A ring of 24 squares around 1/10 of a flux quantum

· · · A · ·
B C D E F G
H I ○ ○ J K
L ○ ○ ○ M N
O P Q R S T
U · V W X ·

A flux f = 1/10 threads the hole ○, and the lettered unit squares are field-free, with Neumann walls. Bound the lowest eigenvalue λ₁ of the continuum magnetic Laplacian.

Bounds, including those on the difference between two levels, are rounded outwards (lower ones down, upper ones up). Gaps and that difference come from the printed bounds.

For an upper bound, let ψ have constant modulus, and let its phase change only across the strips from the hole to the outside: D, L and P of length 1; AE, CI, HI, JK, MN, QV and RW of length 2. They cross at right angles in I, and add like resistors, to Σ1/length = 13/2, so λ₁ ≤ (π/5)²/(24×13/2) ≤ 0.00254.

From below, split ψ into its means on the squares and a remainder, which costs at least π². That gives 1/λ₁ ≤ 1/a + 1/π², where a is the lowest level of the squares' graph Laplacian, with the phase π/5 on OP. Less 0.00146, that matrix has these Gaussian pivots:

square | neighbours | diagonal | pivot
A | E | 0.99854 | 0.999
B | C H | 1.99854 | 1.999
C | B D I | 2.99854 | 2.498
D | C E | 1.99854 | 1.598
E | A D F | 2.99854 | 1.371
F | E G J | 2.99854 | 2.269
G | F K | 1.99854 | 1.558
H | B I L | 2.99854 | 2.357
I | C H | 1.99854 | 0.735
J | F K M | 2.99854 | 2.409
K | G J N | 2.99854 | 1.654
L | H O | 1.99854 | 1.156
M | J N S | 2.99854 | 2.402
N | K M T | 2.99854 | 1.652
O | L P U | 2.99854 | 2.124
P | O Q | 1.99854 | 1.528
Q | P R V | 2.99854 | 2.344
R | Q S W | 2.99854 | 2.572
S | M R T X | 3.99854 | 2.999
T | N S | 1.99854 | 0.790
U | O | 0.99854 | 0.324
V | Q W | 1.99854 | 1.395
W | R V X | 2.99854 | 1.380
X | S W | 1.99854 | 0.00017

All 24 are positive, so a > 0.00146 and λ₁ ≥ 0.00145. On Crouzeix–Raviart triangles of diameter h:

h | edges | Liu's bound | linear Ritz | gap/Ritz | time
1 | 162 | 0.00158 | 0.00196 | 19% | 30 ms
1/2 | 612 | 0.00167 | 0.00183 | 8.7% | 60 ms
1/4 | 2376 | 0.001716 | 0.001776 | 3.4% | 90 ms
1/8 | 9360 | 0.001733 | 0.001758 | 1.4% | 0.5 s

Given Liu's bound on a higher level, Lehmann–Goerisch with quartic elements encloses two.

f | graph bound | given | λ₁ | λ₂ | strips' bound
1/16 | 0.000572 | λ₃ ≥ 0.204 | 0.0006825 to 0.0006826 | 0.1451 to 0.1452 | π²/9984 ≤ 0.000989
1/10 | 0.00145 | λ₃ ≥ 0.213 | 0.001745 to 0.001746 | 0.1368 to 0.1369 | π²/3900 ≤ 0.00254
1/8 | 0.00228 | λ₃ ≥ 0.221 | 0.002724 to 0.002725 | 0.1306 to 0.1307 | π²/2496 ≤ 0.00396
1/4 | 0.00905 | λ₃ ≥ 0.263 | 0.01079 to 0.01080 | 0.09939 to 0.09940 | π²/624 ≤ 0.0159
3/8 | 0.0196 | λ₃ ≥ 0.309 | 0.02363 to 0.02364 | 0.07167 to 0.07168 | 3π²/832 ≤ 0.0356
7/16 | 0.0256 | λ₃ ≥ 0.331 | 0.03085 to 0.03086 | 0.06066 to 0.06068 | 49π²/9984 ≤ 0.0485
1/2 | 0.0289 | λ₃ ≥ 0.345 | 0.03496 to 0.03497 | 0.05529 to 0.05530 | π²/156 ≤ 0.0633

At f = 1/2 they avoid crossing by 0.0203 to 0.0204, and the lower quartic state has these probabilities, in percent and uncertified:

   ·    ·    ·  3.7    ·    ·
 0.1  0.5  1.7  3.6  5.5  6.4
<0.1  0.1    ○    ○  6.4  6.8
 0.4    ○    ○    ○  7.0  7.2
 1.4  2.9  4.9  6.3  7.0  7.3
 1.8    ·  5.6  6.4  7.0    ·